Moment hierarchy for the spin-3/2 Heisenberg model on a partly triangle-decorated hyperhoneycomb lattice, J = (1, 0.5, 0.4)

Spins 3/2 sit on the infinite hyperhoneycomb lattice with an extra site joined to both ends of each bond of one kind. Its 3D cell has eight sites (A1 to A4, B1 to B4), and A4(0,0,1) is A4 shifted by (0,0,1) cells. Each cell's 14 bonds form three symmetry classes:
class 1, J₁ = 1: A1–A2, A3–A4(0,0,1) (original bonds, making dimers)
class 2, J₂ = 0.5: A1–A4, A1–A4(0,1,0), A2–A3, A2–A3(−1,0,0) (original bonds, making chains)
class 3, J₃ = 0.4: A1–B1, A1–B2, A2–B3, A2–B4(−1,0,0), A3–B3, A3–B4, A4–B1(0,−1,0), A4–B2 (making chains)
H = Σ J Sᵢ·Sⱼ counts each bond once, with ħ = 1. Bound the ground-state energy per site, e.

Bounds and proved ranges are rounded outwards (lower ends down, upper ends up), and a tiny safety margin can shift even round values. Gaps and percentages come from the printed numbers.

Let c₁, c₂, c₃ be the means of ⟨S·S⟩ over each class. Then e = 0.25 c₁ + 0.25 c₂ + 0.4 c₃. Squares give a first bound. Their four-spin terms cancel by S×S = iS, and an unbonded pair is given its extreme S·S.
Let S be A1's spin, and L₁ the spin of A2, L₂ the sum over A4, A4(0,1,0) and L₃ the sum over B1, B2. For U = −4.3 S − 1.2 L₁ − 0.7 L₂ − 0.8 L₃ + iS×(L₁ + 0.5 L₂ + 0.5 L₃) and V = 6.5 + S·(L₁ + 0.5 L₂ + 0.5 L₃),
  0 ≤ U†·U + V² = 111.5875 + 28.52 S·L₁ + 15.87 S·L₂ + 16.63 S·L₃ + 5.19 L₁² + 5.43 L₁·L₂ + 5.67 L₁·L₃ + 1.4275 L₂² + 2.995 L₂·L₃ + 1.5775 L₃².
On average S·L₁ = c₁, S·L₂ = 2c₂, S·L₃ = 2c₃, L₁² = 3.75, L₁·L₂ ≤ 4.5, L₁·L₃ ≤ 4.5, L₂² ≤ 12, L₂·L₃ ≤ 4.5 + 2c₃ and L₃² ≤ 12, so 28.52 c₁ + 31.74 c₂ + 39.25 c₃ ≥ −230.5375.
Let S be B1's spin, and L₃ the sum over A1, A4(0,1,0). For U = −2.5 S − 1.5 L₃ + iS×L₃ and V = 3.8 + S·L₃,
  0 ≤ U†·U + V² = 37.8775 + 16.1 S·L₃ + 6L₃².
On average S·L₃ = 2c₃ and L₃² = 7.5 + 2c₂, so 12c₂ + 32.2 c₃ ≥ −82.8775.
Multiplying by 0.005898 and 0.005233 and adding gives e ≥ −1.79341 + R, with the remainder R = 0.08179 c₁ + 0.000002 c₂ + 0.0000009 c₃ (rounded away from zero). Since c₁ ≥ −15/4, c₂ ≥ −15/4 and c₃ ≥ −15/4, R ≥ −0.30673. So e ≥ −2.1002.

Any state bounds e from above. These repeat a unit along the given cell vectors, perhaps with commuting or disjoint gates on top, so that interval arithmetic can evaluate them on the infinite lattice.
optimized unit | repeated by | e ≤
eight unentangled spins | (1,0,0) (0,1,0) (0,0,1) | −1.305 + 10⁻⁶
eight spins with 14 commuting gates exp(−iθSᶻSᶻ), one a bond, in local axes | (1,0,0) (0,1,0) (0,0,1) | −1.4872
one 8-site cluster | (1,0,0) (0,1,0) (0,0,1) | −1.4814
one 8-site cluster joined by two 2-site gates | (1,0,0) (0,1,0) (0,0,1) | −1.5006

The matrix ⟨P†Q⟩ over any list of operators is positive semidefinite in every state. A ground state averaged over symmetries keeps its energy, so entries can be equated under translations and 16 point operations, and many vanish or coincide by spin symmetries and time reversal. Optimizing over the remaining entries, or moments, is a semidefinite program, whose dual certificate is verified in interval arithmetic. Lists are centred on A1 and B1, with 1 included, and reach is the sum of an operator's sites' distances from the centre, in bonds. For example, with A1, A2, A4 as sites 0 to 2, the matrix's real part, summed over components, includes
P \ Q | S₀ | S₁ | S₂ | iS₀×S₁ | iS₀×S₂
S₀ | 15/4 | c₁ | c₂ | −c₁ | −c₂
S₁ | c₁ | 15/4 | ⟨S₁·S₂⟩ | c₁ | 0
S₂ | c₂ | ⟨S₁·S₂⟩ | 15/4 | 0 | c₂
iS₀×S₁ | −c₁ | c₁ | 0 | 225/16 − c₁ − ⟨(S₀·S₁)²⟩ | (15/4)⟨S₁·S₂⟩ − Re⟨(S₀·S₁)(S₀·S₂)⟩
iS₀×S₂ | −c₂ | 0 | c₂ | (15/4)⟨S₁·S₂⟩ − Re⟨(S₀·S₁)(S₀·S₂)⟩ | 225/16 − c₂ − ⟨(S₀·S₂)²⟩

rung | operators added (how many at each centre) | moments | e ≥ | relative gap to −1.5006 | uncertified c₁, c₂, c₃ | seconds
1 | Sᵢ to reach 1 (6+3) | 8 | −2.1751 | 45% | −3.75, −2.55, −1.50 | <0.1
2 | Sᵢ to reach 3 (36+23) | 82 | −2.1751 | 45% | −3.75, −2.55, −1.50 | <0.1
3 | Sᵢ·Sⱼ on bonds to reach 4 (21+11) | 134 | −2.1751 | 45% | −3.75, −2.55, −1.50 | <0.1
4 | Sᵢ×Sⱼ on bonds to reach 6 (49+31) | 444 | −1.6546 | 10% | −2.99, −1.22, −1.50 | 0.2
5 | rank-2 SᵢSⱼ on bonds to reach 4 (21+11) | 444 | −1.6546 | 10% | −2.99, −1.22, −1.50 | 0.3
6 | products of spins two steps apart to reach 3 (72+36) | 1092 | −1.6319 | 8.7% | −2.96, −1.28, −1.43 | 1
7 | three-spin products to reach 2 (40+4) | 1280 | −1.6183 | 7.8% | −2.99, −1.29, −1.37 | 2
8 | Sᵢ·Sⱼ on bonds to reach 6 (49+31); Sᵢ×Sⱼ on bonds to reach 8 (105+67); rank-2 SᵢSⱼ on bonds to reach 6 (49+31); products of spins two steps apart to reach 4 (156+90); three-spin products to reach 4 (104+52) | 4375 | −1.6072 | 7.1% | −2.97, −1.26, −1.37 | 40
Rank 2 is the symmetric traceless part of the tensor product, and pairs two steps apart get all three products. Three-spin products live on connected triples, as Sᵢ(Sⱼ·Sₖ) and Sᵢ·(Sⱼ×Sₖ). The levels of a two-arm star require c₁ + c₂ ≥ −6, but rungs 1, 2 and 3 have −6.30, −6.30 and −6.30. Rung 4 has −4.21. Here and below, a list inherits the bound of any list that it contains, where that is higher than its own solve gave.

Starting from rung 7's −1.6183, each group of operators is either dropped or extended by one shell, and the extensions' gains were used to choose rung 8:
operators | e ≥ if dropped | next reach (how many) | moments | e ≥ if extended
Sᵢ | −1.6505 | 4 (76+49) | 1708 | −1.6172
Sᵢ·Sⱼ on bonds | −1.6285 | 5 (41+25) | 1439 | −1.6172
Sᵢ×Sⱼ on bonds | −1.6740 | 7 (89+57) | 1902 | −1.6158
rank-2 SᵢSⱼ on bonds | −1.6183 | 5 (41+25) | 1439 | −1.6183
products of spins two steps apart | −1.6298 | 4 (156+90) | 2130 | −1.6149
three-spin products | −1.6319 | 3 (80+28) | 1665 | −1.6136
Dropping Sᵢ×Sⱼ on bonds costs most, 0.0557 or 47% of that rung's gap. Of the extensions that were run, that of three-spin products gains most, 0.0047 or 4.0% of that rung's gap.

Rung 8 raises the −2.1002 worked out above to −1.6072, with a separate certificate that isn't printed. So −1.6072 ≤ e ≤ −1.5006, which is 0.1956 to 0.3022 below the unentangled state's −1.305. Minimizing and maximizing a mean under rung 7 and e ≤ −1.5006 bounds it too.
symmetry-averaged mean | rung 8, uncertified | best trial state | proved range
c₁ | −2.973 | −2.921 | −3.497 to −2.068
c₂ | −1.263 | −1.288 | −2.414 to 0.571
c₃ | −1.370 | −1.121 | −2.234 to −0.497
S·S on A1–B3 (2 steps) | 1.143 | not run | −0.348 to 1.982
S·S on A1–B1(0,−1,0) (2 steps) | 0.697 | not run | −1.623 to 2.242
S·S on A1–B4 (3 steps) | −0.688 | not run | −2.654 to 1.973
S·S on A1–A2(1,0,0) (3 steps) | −0.496 | not run | not run
S·S on A1–A1(1,0,0) (4 steps) | 0.524 | not run | not run

At other values of the spin S, rung 7 and a state with commuting gates, its repeating unit and angles chosen afresh for each row, give these bounds, beside the rung's uncertified means, all divided by S²:
S | e/S² ≥ | e/S² ≤ | relative gap | c₁ | c₂ | c₃ | S·S on A1–B3
1/2 | −1.0149 | −0.9003 | 13% | −2.28 | −0.31 | −0.92 | 0.62
1 | −0.7940 | −0.7054 | 13% | −1.52 | −0.52 | −0.71 | 0.56
2 | −0.6827 | −0.6398 | 6.7% | −1.24 | −0.60 | −0.56 | 0.49
5/2 | −0.6612 | −0.6274 | 5.4% | −1.18 | −0.62 | −0.52 | 0.47
3 | −0.6470 | −0.6193 | 4.5% | −1.15 | −0.63 | −0.50 | 0.46